Rydberg blockade on a 21-site patch of the kagome lattice, at detuning Δ = 4

21 atoms sit on a triangular grid of spacing 1 (dots are empty):
   .   1   2   3
 .   4   .   5   .
   6   7   8   9
10   .  11   .  12
  13  14  15  16
 .  17   .  18   .
   .  19  20  21
A radius of 2.3 blockades 92 pairs. No such pair may be doubly excited. In units of half the Rabi frequency, H = −Σ σˣᵢ − Δk on the allowed configurations, where k counts excited atoms and Δ = 4. Bound the lowest energy E₀.

Bounds, including those on Hψ/ψ, ⟨k⟩ and the cliques' levels, are rounded outwards (lower ones down, upper ones up). Widths come from the printed bounds.

Keeping the blockade only inside the cliques {1,4,6,7}, {2,3,5,8,9}, {10,11,13,14,17}, {12,16}, {15,18,19,20,21} enlarges the space, which can only lower the energy. Each clique is then a superatom whose drive grows as √size, with lowest level −(4 + √(16 + 4×5))/2 = −5, −(4 + √(16 + 4×4))/2 > −4.829 and −(4 + √(16 + 4×2))/2 > −4.45, so E₀ ≥ −3×5 − 4.829 − 4.45 = −24.279.

Off-diagonal elements are ≤ 0, so E₀ ≥ min Hψ/ψ for any ψ > 0 (Barta). The N(k) configurations with k excitations leave at most F(k) atoms free to be excited. Take ψ = 1.15ᵏ. Then Hψ/ψ (last column) is lowest for an excited set that leaves the most free:
k | N | such a set | its free atoms | F | −k/1.15 − 4k − 1.15F ≥
0 | 1 | {} | {1…21} | 21 | −24.15
1 | 21 | {3} | {4,6,7,10…21} | 15 | −22.12
2 | 118 | {3,4} | {12…21} | 10 | −21.24
3 | 199 | {3,12,21} | {4,6,7,10,13,14,17} | 7 | −22.66
4 | 84 | {3,4,12,21} | {13,14,17} | 3 | −22.93
5 | 7 | {2,6,12,17,21} | {} | 0 | −24.35
So this ψ gives E₀ ≥ −24.35. From above, ψ = 8.8ᵏ weights the rows by N×77.44ᵏ, mostly k = 4 (13.4%) and k = 5 (86.2%). The unrounded weights give ⟨k⟩ ≥ 4.858, so E₀ ≤ −(4 + 2/8.8)⟨k⟩ ≤ −20.53.

Now let ψ be any function of k. Barta gives E₀ ≥ −23.42 if every ratio r(k) = ψ(k+1)/ψ(k) has F(k)r(k) ≤ 23.42 − 4k − k/r(k−1). Rounding each down:
  r(0) = 23.42/21 → 1.115
  r(1) = (23.42 − 4 − 1/1.115)/15 → 1.234
  r(2) = (23.42 − 8 − 2/1.234)/10 → 1.379
  r(3) = (23.42 − 12 − 3/1.379)/7 → 1.32
  r(4) = (23.42 − 16 − 4/1.32)/3 → 1.463
and finally 23.42 − 20 − 5/1.463 ≈ 0.0024 ≥ 0. This is a tridiagonal eigenproblem with squared off-diagonals (k+1)F(k) = 21, 30, 30, 28, 15. Rayleigh's upper bound replaces F(k) by its mean (k+1)N(k+1)/N(k), giving 21, 2²×118/21 ≈ 22.5, 3²×199/118 ≈ 15.2, 4²×84/199 ≈ 6.75, 5²×7/84 ≈ 2.08.

Or each excited atom brings its own factor:
atoms | neighbours | factor | true occupation ≈
3, 21 | 3: {1,2,5,8,9} | 2.11 | 0.91
1, 19 | 1: {2…8} | 0.55 | 0.0003
2, 20 | 2: {1,3,4,5,7,8,9} | 1.44 | 0.03
10 | 10: {4,6,7,11,13,14,17} | 0.78 | 0.001
12 | 12: {5,8,9,11,15,16,18} | 2.56 | 0.95
4, 17 | 4: {1,2,5,6,7,8,10,11} | 1.81 | 0.60
6, 13 | 6: {1,4,7,8,10,11,13,14} | 1.44 | 0.18
5, 18 | 5: {1,2,3,4,7,8,9,11,12} | 0.55 | <0.0001
9, 16 | 9: {2,3,5,7,8,11,12,15,16} | 0.53 | 0.0002
7, 14 | 7: {1,2,4,5,6,8,9,10,11,13,14,15} | 1.09 | 0.12
8, 15 | 8: {1…7,9,11,12,14,15,16} | 0.13 | <0.0001
11 | 11: {4…10,12…18} | 0.14 | <0.0001
Of the 430 configurations, none is worse than the first of these three:
  {3,4,12,14,21} excited, none free: −20 − 2/2.11 − 1/1.81 − 1/2.56 − 1/1.09 ≥ −22.809
  {3,4,12,13,20} excited, none free: −20 − 1/2.11 − 1/1.81 − 1/2.56 − 2/1.44 ≥ −22.806
  {1,9,10,18} excited, none free: −16 − 2/0.55 − 1/0.53 − 1/0.78 ≥ −22.806
So E₀ ≥ −22.809, against −24.35 with one factor.

Barta's and Rayleigh's bounds, each optimized separately, with parameters counted after symmetry and widths relative to the 1.7592 that driving provably gains below −20:
  ψ(k), from the two tridiagonal eigenvalues (5 parameters): [−23.4179, −20.5729], 162%
  a factor per excited atom (12 parameters): [−22.8034, −21.6808], 64%
  × a function of k (16 parameters): [−22.3438, −21.6821], 38%
  × a factor per free atom (28 parameters, 0.2 s): [−21.8118, −21.7580], 3.1%
  × pair factors at distance 2 in the blockade graph (69 parameters, 0.4 s): [−21.7657, −21.7588], 0.39%
  eigenvector (all 430 configurations): [−21.7593, −21.7592]

Eigenvectors also give E₀ ≥ −20.6089 at Δ = 3.75 and −22.9195 at 4.25. By concavity in Δ, the ground state's ⟨k⟩ lies between 4(21.7592 − 20.6089) = 4.6012 and 4(22.9195 − 21.7592) = 4.6412. So a measurement finds one of the 7 maximum independent sets with probability ≥ ⟨k⟩ − 4 ≥ 0.6012 (numerically 0.68).